Bose–Hubbard model on the honeycomb bilayer at filling 1

Each site of the infinite honeycomb bilayer (one layer directly above the other) holds any number of bosons, n = b†b. A site has 3 in-plane bonds and 1 interlayer bond.
H = −Σ_in-plane K_ij − 3 Σ_interlayer K_ij + Σ u_i, with K_ij = b_i†b_j + h.c. and u = 2n(n − 1).
Bound e, the lowest energy per site at mean density ⟨n⟩ = 1.

Bounds and percentage ranges are rounded outwards (lower ends down, upper ends up). Gaps and other percentages come from the printed numbers.

Anderson's bound writes H as a sum of overlapping cluster Hamiltonians h, each at least its lowest level. A chemical potential handles the density: replacing u by v = u + 2.3n shifts e by 2.3. Each h conserves N = Σ n, so small N can be diagonalized (levels at or near the minimum are rounded down, to certified floors). For the tail of large N, h is bounded by a sum of one-site floors, since ±K_ij ≤ n_i + n_j.
An in-plane bond has h = −K₁₂ + (1/6)(v₁ + v₂). On |1, 1⟩, |2, 0⟩ (symmetrized) it is [23/30, −2; −2, 43/30]. For N = 0…4 the lowest levels are 0, −0.617, −0.9276, −0.92, −0.591. For whole n the floor is (1/3)n² − 0.95n ≥ 0.7n − 59/30 on each end, so h ≥ 0.7N − 59/15, which is at least −0.4334 from N = 5 on.
An interlayer bond has 3 times the h of an in-plane bond.
So e ≥ −2.3 + 3/2 × (−0.9276) + 1/2 × (−2.7828) ≥ −5.083.

For the star of bonds around a site, let h be 0.59u + 1.32n at the centre, plus the mean of 0.2u + 0.93n − 1.5K over its 3 in-plane neighbours, plus 0.21u + 0.88n − 1.5K for its interlayer neighbour. For N = 0…8 the lowest levels are 0, −0.757, −1.18, −1.417, −1.526, −1.5287, −1.435, −1.25, −0.978, and none is below −0.620 from there to N = 11. For whole n the floor is 1.18n² − 2.86n ≥ 0.6n − 2.28 on the centre, (2/15)n² − (97/300)n ≥ 0.6n − 1.57 on each of 3 tips and 0.42n² − 1.04n ≥ 0.6n − 1.6 on one tip, so h ≥ 0.6N − 8.59, which is at least −1.39 from N = 12 on. The stars add up to H with u replaced by u + 3.13n, so e ≥ −3.13 − 1.5287 ≥ −4.659.

Trial states bound e from above. The best Gutzwiller product of one-site states that was found has probabilities P(0), P(1), … ≈ 0.289, 0.466, 0.205, 0.037, 0.003, <0.001, … with |⟨b⟩| = 0.98. From its unrounded amplitudes, on-site energy 1.3475 and hopping −5.7388 give e ≤ −4.391. Products of clusters of 2 sites, holding all the interlayer bonds, give −4.443. Those of 4 sites, holding 1/3 of the in-plane bonds and all the interlayer bonds, give −4.455.

In the table, a cluster's bonds first have equal weights within a class, each with its share of its ends. Then each u, n and bond gets its own weight. The chemical potential is optimized for every entry. Sectors up to the listed N are certified one by one, on symmetric states, which hold the lowest level by Perron–Frobenius. Gaps from the reweighted bounds to −4.455 are relative to T = 5.73, the size of the hopping energy in the cluster product.
clusters | sites | N ≤ | states in the largest sector | e ≥ (equal) | e ≥ (reweighted) | gap | seconds
bonds | 2, 2 | 24 | 13 | −5.083 | −5.083 | 11% | 0.1
4-rings | 4 | 10 | 76 | −4.728 | −4.728 | 4.8% | 0.05
stars | 5 | 13 | 564 | −4.663 | −4.659 | 3.6% | 0.4
two 4-rings on one bond | 6 | 15 | 3936 | −4.636 | −4.624 | 2.9% | 0.6

Once averaged over the lattice's symmetries, a state has the same ⟨n⟩, ⟨u⟩ and ⟨K⟩ throughout each class, and reweighting exploits that. The optimum of the equally weighted two 4-rings on one bond has these uncertified averages:
part | averages | its best share of the class's u or K
α: 4 sites of degree 2 | ⟨n⟩ = 1.00, ⟨u⟩ = 1.136 | 0.33
β: 2 sites of degree 3 | ⟨n⟩ = 1.00, ⟨u⟩ = 1.191 | 0.67
4 in-plane bonds α–β | ⟨K⟩ = 1.92 | 1.00
2 interlayer bonds α–α | ⟨K⟩ = 1.95 | 0.25
1 interlayer bond β–β | ⟨K⟩ = 1.94 | 0.75
After reweighting, ⟨u⟩ = 1.171 on sites, ⟨K⟩ = 1.92 on in-plane bonds and ⟨K⟩ = 1.95 on interlayer bonds. Leaving the weights of n, of u or of the bonds unoptimized gives −4.628, −4.635 or −4.634. With all weights free, also making equivalent sites agree on every P(n) up to n = 4 adds nothing visible. At the reweighted optimum (−4.624) the 6-site cluster has N = 6, and P(n) ≈ 0.263, 0.502, 0.208, 0.026, 0.001, <0.001, … on a site of degree 3, against 0.279, 0.480, 0.206, 0.033, 0.002, <0.001, … in the cluster product. Thus −4.624 ≤ e ≤ −4.455, and the Gutzwiller bound is too high by 1.1% to 4.1% of T.

With the hopping scaled by s, using reweighted two 4-rings on one bond:
s | e ≥ | Gutzwiller e ≤ | its largest |⟨b⟩|
1/4 | −0.535 | −0.379 | 0.83
1/2 | −1.794 | −1.602 | 0.94
3/4 | −3.187 | −2.971 | 0.97
5/4 | −6.081 | −5.836 | 0.98
3/2 | −7.549 | −7.295 | 0.99
2 | −10.506 | −10.238 | 0.99
As e is concave in s, the true hopping energy at s = 1 is at least (−10.506 + 4.455)/1 = −6.051 and at most (−4.455 + 1.794)/0.5 = −5.322.